A one-dimensional cluster ABCD with contact forces

The real line holds one particle A of mass 2, one particle B of mass 2, one particle C of mass 5 and one particle D of mass 1. H = Σpᵢ²/2mᵢ + Σgᵢⱼδ(xᵢ − xⱼ) over six pairs (ħ = 1), where g(AB) = −3, g(AC) = −1, g(AD) = −2, g(BC) = −1, g(BD) = −3 and g(CD) = −2. Is ABCD stable, and where is the bottom E of its spectrum?

Decimal bounds, including those on the margin of stability, are rounded outwards (lower ones down, upper ones up). Percentages come from the printed bounds.

A pair of reduced mass μ has the cusp exp(−κ|x|), with κ = −μg: κ(AB) = 3 × 1 = 3, κ(AC) = 1 × 10/7 = 10/7, κ(AD) = 2 × 2/3 = 4/3, κ(BC) = 1 × 10/7 = 10/7, κ(BD) = 3 × 2/3 = 2 and κ(CD) = 2 × 5/6 = 5/3. So AB is bound at −½ × 3 × 3 = −9/2, AC is bound at −½ × 10/7 × 1 = −5/7, AD is bound at −½ × 4/3 × 2 = −4/3, BC is bound at −½ × 10/7 × 1 = −5/7, BD is bound at −½ × 2 × 3 = −3 and CD is bound at −½ × 5/3 × 2 = −5/3.

Hall–Post: the internal kinetic energy is the sum of the pairs' relative ones with weights (mᵢ + mⱼ)/10, and each weight divides that pair's energy. That gives E ≥ −(9/2)/(2/5) − (5/7)/(7/10) − (4/3)/(3/10) − (5/7)/(7/10) − 3/(3/10) − (5/3)/(3/5) = −53825/1764 ≥ −30.5131.

Barta: E is at least the least Hψ/ψ of any positive ψ. The product ψ of the six cusps cancels every δ, and decays in each gap at the rate a = Σκ of the pairs spanning it. With vᵢ = −∂ᵢ ln ψ/mᵢ, the twelve orderings up to reflection have
ordering | a | v | Hψ/ψ = −Σ½mv² | probability, rounded to sum to 1
ABCD | 121/21, 130/21, 5 | −121/42, −3/14, 5/21, 5 | −18511/882 | 0.0956
ABDC | 121/21, 130/21, 95/21 | −121/42, −3/14, 5/3, 19/21 | −10391/882 | 0.1057
ACBD | 121/21, 52/7, 5 | −121/42, −1/3, 17/14, 5 | −19891/882 | 0.0797
ACDB | 121/21, 52/7, 45/7 | −121/42, −1/3, 1, 45/14 | −17119/882 | 0.0620
ADBC | 121/21, 170/21, 95/21 | −121/42, −7/3, 25/14, 19/21 | −14339/882 | 0.0808
ADCB | 121/21, 170/21, 45/7 | −121/42, −7/3, 1/3, 45/14 | −19079/882 | 0.0568
BACD | 45/7, 130/21, 5 | −45/14, 5/42, 5/21, 5 | −20275/882 | 0.0857
BADC | 45/7, 130/21, 95/21 | −45/14, 5/42, 5/3, 19/21 | −12155/882 | 0.0947
BCAD | 45/7, 170/21, 5 | −45/14, −1/3, 65/42, 5 | −22495/882 | 0.0655
BDAC | 45/7, 52/7, 95/21 | −45/14, −1, 61/42, 19/21 | −13219/882 | 0.0789
CABD | 95/21, 52/7, 5 | −19/21, −61/42, 17/14, 5 | −15991/882 | 0.1015
CBAD | 95/21, 170/21, 5 | −19/21, −25/14, 65/42, 5 | −17755/882 | 0.0931
The least value, in BCAD, proves E ≥ −22495/882 ≥ −25.5046. The probabilities go as 1/Πa, and averaging with their unrounded values gives E ≤ −18.6375.

The v need not be a gradient. Squaring ∂ᵢ + mᵢvᵢ proves E ≥ −max Σ½mv² whenever the separation speeds of two neighbours, before and after their exchange, add up to at least −2g: 6 for AB, 2 for AC, 4 for AD, 2 for BC, 6 for BD and 4 for CD. The optimum rounds to this, with v reversed and negated in mirror images.
ordering | v | Σ½mv²
ABCD | −3, −0.17, 0.38, 4.41 | 19.11395
ABDC | −3.52, −0.78, 1.45, 1.42 | 19.09105
ACBD | −2.55, −0.36, 1.09, 4.72 | 19.1538
ACDB | −2.61, −0.5, 0.99, 3.36 | 19.21675
ADBC | −3.3, −2.27, 1.5, 1.17 | 19.1387
ADCB | −2.94, −2.04, 0.47, 2.8 | 19.11665
BACD | −3.12, 0.05, 0.38, 4.26 | 19.1717
BADC | −3.66, −0.4, 1.26, 1.38 | 19.1104
BCAD | −2.69, −0.34, 1.33, 4.43 | 19.10645
BDAC | −3.68, −1.06, 1.28, 1.17 | 19.16485
CABD | −1.09, −1.28, 1.54, 4.92 | 19.08345
CBAD | −1.08, −1.43, 1.75, 4.72 | 19.1626
In ABCD, for instance, AB has 2.83 + 3.17 = 6 with BACD, BC has 0.55 + 1.45 = 2 with ACBD and CD has 4.03 − 0.03 = 4 with ABDC. Hence E ≥ −19.21675.

For an upper bound, let the rate in a gap depend freely on the two groups that it separates: a = 5.9 for A–BCD, 6.5 for B–ACD, 5.5 for C–ABD, 4.7 for D–ABC, 6.8 for AB–CD, 7.6 for AC–BD and 8.1 for AD–BC.
ordering | probability, rounded to sum to 1 | v | Σ½mv² | contacts Σga
ABCD | 0.1029 | −2.95, −0.45, 0.42, 4.7 | 20.39 | −17.7 − 6.8 − 9.4 = −33.9
ABDC | 0.0879 | −2.95, −0.45, 1.3, 1.1 | 12.78 | −17.7 − 20.4 − 11 = −49.1
ACBD | 0.0920 | −2.95, −0.34, 1.45, 4.7 | 22.14 | −5.9 − 7.6 − 14.1 = −27.6
ACDB | 0.0666 | −2.95, −0.34, 1.1, 3.25 | 20.16 | −5.9 − 15.2 − 19.5 = −40.6
ADBC | 0.0738 | −2.95, −2.2, 1.3, 1.1 | 15.84 | −11.8 − 24.3 − 5.5 = −41.6
ADCB | 0.0625 | −2.95, −2.2, 0.32, 3.25 | 21.94 | −11.8 − 16.2 − 6.5 = −34.5
BACD | 0.0934 | −3.25, −0.15, 0.42, 4.7 | 22.07 | −19.5 − 6.8 − 9.4 = −35.7
BADC | 0.0798 | −3.25, −0.15, 1.3, 1.1 | 14.46 | −19.5 − 13.6 − 11 = −44.1
BCAD | 0.0784 | −3.25, −0.32, 1.7, 4.7 | 24.75 | −6.5 − 8.1 − 9.4 = −24
BDAC | 0.0714 | −3.25, −1.1, 1.05, 1.1 | 15.30 | −19.5 − 15.2 − 5.5 = −40.2
CABD | 0.0987 | −1.1, −1.05, 1.45, 4.7 | 17.28 | −5.5 − 22.8 − 14.1 = −42.4
CBAD | 0.0926 | −1.1, −1.3, 1.7, 4.7 | 18.65 | −5.5 − 24.3 − 9.4 = −39.2
The unrounded entries give E ≤ −18.8740, and sums of 3, 8 and 24 such functions give −18.8969, −18.9480 and −18.9793 (1.3 s).

Against E ≤ −18.9793, relative gaps are 61% for Hall–Post, 34% for Barta and 0.82% for the unrounded v, whose bound is −19.1356 (30 ms). Uncertified, the optimum's multipliers (and the trial state) give probability 0.110 (0.105) to ABCD, 0.106 (0.098) to BACD and 0.095 (0.097) to CABD, the trial state's three likeliest orderings, while ⟨δ⟩ is 3.80 (3.79) for AB, 3.08 (3.13) for AC, 2.75 (2.71) for AD, 3.16 (3.20) for BC, 3.06 (3.01) for BD and 2.97 (2.88) for CD.

The same bound on the fragments gives thresholds of at least −11.3774 for C + ABD, at least −7.3050 for D + ABC, at least −7.2353 for A + BCD, −37/6 for AB + CD, at least −5.0679 for B + ACD, −26/7 for AC + BD and −43/21 for AD + BC. So ABCD is stable, by at least 7.6019, or about 40% of |E|.